Delsarte–Yudin and Cohn–Woo three-point bounds for 14 particles on the sphere S⁴ with the Gaussian core exp(−1.2r²)

N = 14 classical particles lie on the unit sphere in ℝ⁵, and r is the chord between two. The energy E sums exp(−1.2r²) over all 91 pairs, and E₀ is its minimum.

Bounds are rounded outwards (lower ones down, upper ones up). The percentages that pairs and triples leave or close come from the printed bounds, and shares of the slack are rounded so that they add up.

With t = x·y = 1 − r²/2, a pair has f(t) = exp(2.4t − 2.4). The zonal polynomials of S⁴ are P₁ = t, P₂ = (5t² − 1)/4, P₃ = (7t³ − 3t)/4, P₄ = (21t⁴ − 14t² + 1)/8, … By the addition theorem, each structure factor S_k = 1 + (1/7) Σ_pairs P_k(t) is a sum of squares. For h = Σ c_k P_k,
E = 98 c₀ − 7 h(1) + Σ_pairs (f − h) + 7 Σ_(k≥1) c_k S_k,
so E₀ ≥ 98 c₀ − 7 h(1) if h ≤ f and c₁, c₂, … ≥ 0.

Where should h touch f? The uniform moments are ⟨t^j⟩ = 0, 1/5, 0, 3/35, … If S₁ to S_m vanished, a particle's 13 partners would have Σ t^j = 14⟨t^j⟩ − 1 = −1, 9/5, −1, 1/5, … up to j = m. Rule m, the Gauss or Radau quadrature for these sums, puts w partners at each root t of a polynomial. As f's derivatives are nonnegative, its Hermite interpolant there is an h ≤ f. Each has c_k ≥ 0, and proves E₀ ≥ 7 Σ w f. The last column is the rule's own 1 + Σ w P_(m+1)(t), which no real configuration can make negative. All entries are calculated from the unrounded t and w.
m | polynomial | t (w) | f(t) | lower bound | S_(m+1)
1 | 13t + 1 | −1/13 (13) | 0.07543 | 6.86 | −2.2
2 | (t + 1)(15t − 1) | −1 (1.75), 1/15 (11.25) | 0.008230, 0.1065 | 8.484 | −1.3
3 | 10t² + 5t − 1 | −0.653 (3.71), 0.153 (9.29) | 0.01892, 0.1310 | 9.011 | 1.3
At m = 4, the rule has a root outside (−1, 1). Rule 3 has S₅ = 2.3, S₆ = 0.45, S₇ = 0.31, S₈ = 1.3, S₉ = 1.2, and nothing negative up to k = 16, so by duality those degrees add nothing.

For an explicit h of degree 3, round the nodes to −0.7, −0.7, 0.2, 0.2 (doubled where h is tangent). Calculated unrounded and shown to 5 decimals, f's divided differences are
order 0: 0.01691, 0.01691, 0.14661, 0.14661
order 1: 0.04058, 0.14411, 0.35186
order 2: 0.11504, 0.23083
order 3: 0.12866
h = 0.01691 + 0.04058(t + 0.7) + 0.11504(t + 0.7)² + 0.12866(t + 0.7)²(t − 0.2)
= 0.08907 + 0.22865t + 0.26943t² + 0.12866t³
= 0.14296 + 0.28379 P₁ + 0.21554 P₂ + 0.07352 P₃.
Here f − h = (t + 0.7)²(t − 0.2)² f⁽⁴⁾(ξ)/24 ≥ 0, h(1) = 0.7158 and E₀ ≥ 8.99.

Could real particles follow rule 3? Call its shells A, B. The polynomials ℓ_a = Σ ℓ_ak P_k that are 1 on shell a and 0 on the others are 0.1899 − 1.2403 P₁, 0.8101 + 1.2403 P₁. Sums of their products would be uniform averages, so a pair in shell c, at t, would carry 14 Σ ℓ_ak ℓ_bk P_k(t)/n_k − ℓ_a(1)δ_bc − ℓ_b(1)δ_ac triangles with the other sides a and b, where n_k = 1, 5 counts harmonics. The table uses the unrounded t and ℓ.
ab on c | Gram determinant | count
AA on A | −0.837 | −0.208
AB on A | 0.254 | 2.917
BB on A | 0.496 | 6.374
AA on B | 0.254 | 1.165
AB on B | 0.496 | 2.545
BB on B | 0.937 | 5.746
The count is negative for AA on A. About one particle, each of its B partners would see others at azimuthal cosines −0.693 (×2.545), 0.133 (×5.746), so (from the unrounded values) their structure factors on S³ would start 0, 0, 0.33, 1.37, 2.28, 0.2.

For three distinct particles x, y, z let u = x·y, v = x·z, p = y·z − uv and q = (1 − u²)(1 − v²). The zonal polynomials of the azimuths about x become Q₀ = 1, Q₁ = p, Q₂ = (4p² − q)/3, Q₃ = 2p³ − pq, Q₄ = (16p⁴ − 12p²q + q²)/5, Q₅ = (16p⁵ − 16p³q + 3pq²)/3, … Averaged over triples, M_k[i, j] = 12⟨u^i v^j Q_k⟩ + ⟨u^(i+j) (1 − u²)^k⟩ is positive semidefinite, by the same addition theorem, and the Gram determinant requires q ≥ p². A semidefinite program adds this up to total degree D, and interval arithmetic verifies its bound.
D | moments | nearest shells t (w) with w > 0.06, uncertified | lower bound | seconds
6 | 22 | −1 (0.2), −0.63 (3.4), −0.07 (1.2), 0.17 (8.2) | 9.0352 | 0.08
8 | 40 | −0.71 (2.9), −0.1 (2.3), 0.11 (5.3), 0.3 (2.5) | 9.0753 | 0.1
10 | 66 | −0.73 (2.6), −0.51 (0.5), 0.01 (5.7), 0.26 (4.2) | 9.0773 | 0.2
12 | 101 | −0.76 (2.1), −0.57 (1), −0.06 (3.3), 0.13 (3.8), 0.27 (3) | 9.0848 | 0.6
14 | 146 | −0.7 (3), −0.002 (5.4), 0.23 (4.6) | 9.0863 | 2.3
16 | 203 | −0.76 (1.8), −0.61 (1.1), −0.07 (3.1), 0.12 (4.1), 0.27 (3) | 9.0871 | 9.6
At D = 12, 14 and 16 the partners aren't all resolved into sharp shells. Each t is a group's mean, and the rms spread about the means is 0.04, 0.09 and 0.05.

The best of 1000 numerical descents has, numerically, 4 kinds of site (4 + 4 + 4 + 2), with t from −0.823 to 0.364. Its verified energy gives 9.0871 ≤ E₀ ≤ 9.1232. Random positions average 14.100, so the correlation energy (the amount that the upper bound saves) is 4.977. Pairs alone leave 2.3% of the correlation energy. Triples close 21.6% of that at D = 6, 57.3% at D = 8, 59.1% at D = 10, 65.8% at D = 12, 67.1% at D = 14 and 67.8% at D = 16, leaving 0.73%.

At D = 8 the gain over pairs (uncertified) falls to 89% without M₀, 29% without M₁ and 59% without M₂. It stays above 95% without any one of q ≥ p², M₃ and M₄. At D = 16, S₁ to S₅ are 0, 0.0015, 0.0055, 1.6, 1.8 in the relaxed optimum (where 0 means under 10⁻⁴) and 1.2×10⁻⁸, 0.0095, 0.0076, 1.7, 1.6 in the trial. On the trial, the certificate's slack comes from M₃ (32%), M₂ (25%), penalized triangles (19%), M₄ (18%) and smaller terms (6%).